Lattice gas on a chain with the infinite-range repulsion 256(3/4)ʳ, altered at short range

Each site of an infinite chain holds at most one classical particle, and every pair at distance r costs V(r) = 256(3/4)ʳ, except that V(1) = 81, V(2) = 81 and V(3) = 81. Bound the least energy per site, E₀, over all configurations of density θ = 2/7, 1/2, 4/7 or 3/5.

Bounds, including those on the terms of a sum, are rounded outwards (lower ones down, upper ones up). Gaps come from the printed bounds.

Number the particles along the chain. The distance from one to its k-th successor is an integer with mean k/θ. If a potential U is convex, Jensen's inequality says that it costs least when that distance takes only the two nearest integers. Summing over k gives Hubbard's lower bound.

Here V = 81, 81, 81, 81, 243/4, 729/16, … is not convex, as its second difference is −81/4 at r = 4. The greatest convex U below V differs from it in U(2) = 18711/256, U(3) = 8343/128, U(4) = 14661/256, U(5) = 3159/64, U(6) = 10611/256 and U(7) = 4293/128.

Another bound treats distances below R exactly, by a linear program over the frequencies of R-site windows. The positive tail can be dropped, or kept as a convex potential by extending it linearly inwards. For R = 4 the extension is 567/4, 243/2 and 405/4 at r = 1, 2 and 3, which leaves −243/4, −81/2 and −81/4 for the windows. Hubbard's bound on the convex part is then added to theirs.

At θ = 2/7, k = 1 to 2 cost at least (U(3) + U(4))/2 ≥ 61.224 and U(7) ≥ 33.539 per particle. Each further 2 in k adds 7 to the distances, and all those terms add at least 19.821. The sum, times θ, gives E₀ ≥ 32.738. The most even pattern, 1001000 repeated, has E ≤ 38.570. Repeating 1100000 does better, with E ≤ 34.576. So Hubbard's bound leaves a gap of 5.3% of that energy. The table gives the lower bounds from windows, with their gaps.

R | tail dropped | tail kept
4 | 3.857 (89%) | 6.748 (80%)
6 | 11.571 (67%) | 30.614 (11%)
8 | 21.425 (38%) | 33.190 (4.0%)
10 | 27.109 (22%) | 33.448 (3.3%)

So 33.448 ≤ E₀ ≤ 34.576.

At θ = 1/2, k = 1 costs at least U(2) ≥ 73.089 per particle. Each further step in k adds 2 to the distances, and all those terms add at least 157.299. The sum, times θ, gives E₀ ≥ 115.19. The most even pattern, 10 repeated, has E ≤ 133.08. Repeating 11110000 does better, with E ≤ 123.85. So Hubbard's bound leaves a gap of 7.0%.

R | tail dropped | tail kept
4 | 40.50 (67%) | 92.57 (25%)
6 | 68.34 (45%) | 121.68 (1.8%)
8 | 92.39 (25%) | 121.83 (1.6%)
10 | 107.76 (13%) | 122.28 (1.3%)

So 122.28 ≤ E₀ ≤ 123.85.

At θ = 4/7, k = 1 to 4 cost at least (U(1) + 3U(2))/4 ≥ 75.067, (U(3) + U(4))/2 ≥ 61.224, (3U(5) + U(6))/4 ≥ 47.381 and U(7) ≥ 33.539 per particle. Each further 4 in k adds 7 to the distances, and all those terms add at least 52.626. The sum, times θ, gives E₀ ≥ 154.19. The most even pattern, 1101010 repeated, has E ≤ 174.72. Domains that repeat 111110000 on 18/35 and 11111000111110000 on 17/35 of the chain do better, with E ≤ 168.75. So Hubbard's bound leaves a gap of 8.6%.

R | tail dropped | tail kept
4 | 57.85 (66%) | 137.10 (19%)
6 | 98.35 (42%) | 165.58 (1.9%)
8 | 127.78 (24%) | 166.83 (1.1%)
10 | 148.10 (12%) | 166.96 (1.1%)

So 166.96 ≤ E₀ ≤ 168.75.

At θ = 3/5, k = 1 to 3 cost at least (U(1) + 2U(2))/3 ≥ 75.726, (2U(3) + U(4))/3 ≥ 62.542 and U(5) ≥ 49.359 per particle. Each further 3 in k adds 5 to the distances, and all those terms add at least 97.693. The sum, times θ, gives E₀ ≥ 171.19. The most even pattern, 11010 repeated, has E ≤ 193.35. Domains that repeat 11111000111110000 on 17/25 and 11111000 on 8/25 of the chain do better, with E ≤ 188.45. So Hubbard's bound leaves a gap of 9.2%.

R | tail dropped | tail kept
4 | 64.80 (66%) | 156.89 (17%)
6 | 113.40 (40%) | 185.24 (1.7%)
8 | 144.91 (23%) | 186.45 (1.1%)
10 | 164.77 (13%) | 186.84 (0.85%)

So 186.84 ≤ E₀ ≤ 188.45.

The linear programs took 0.7 s.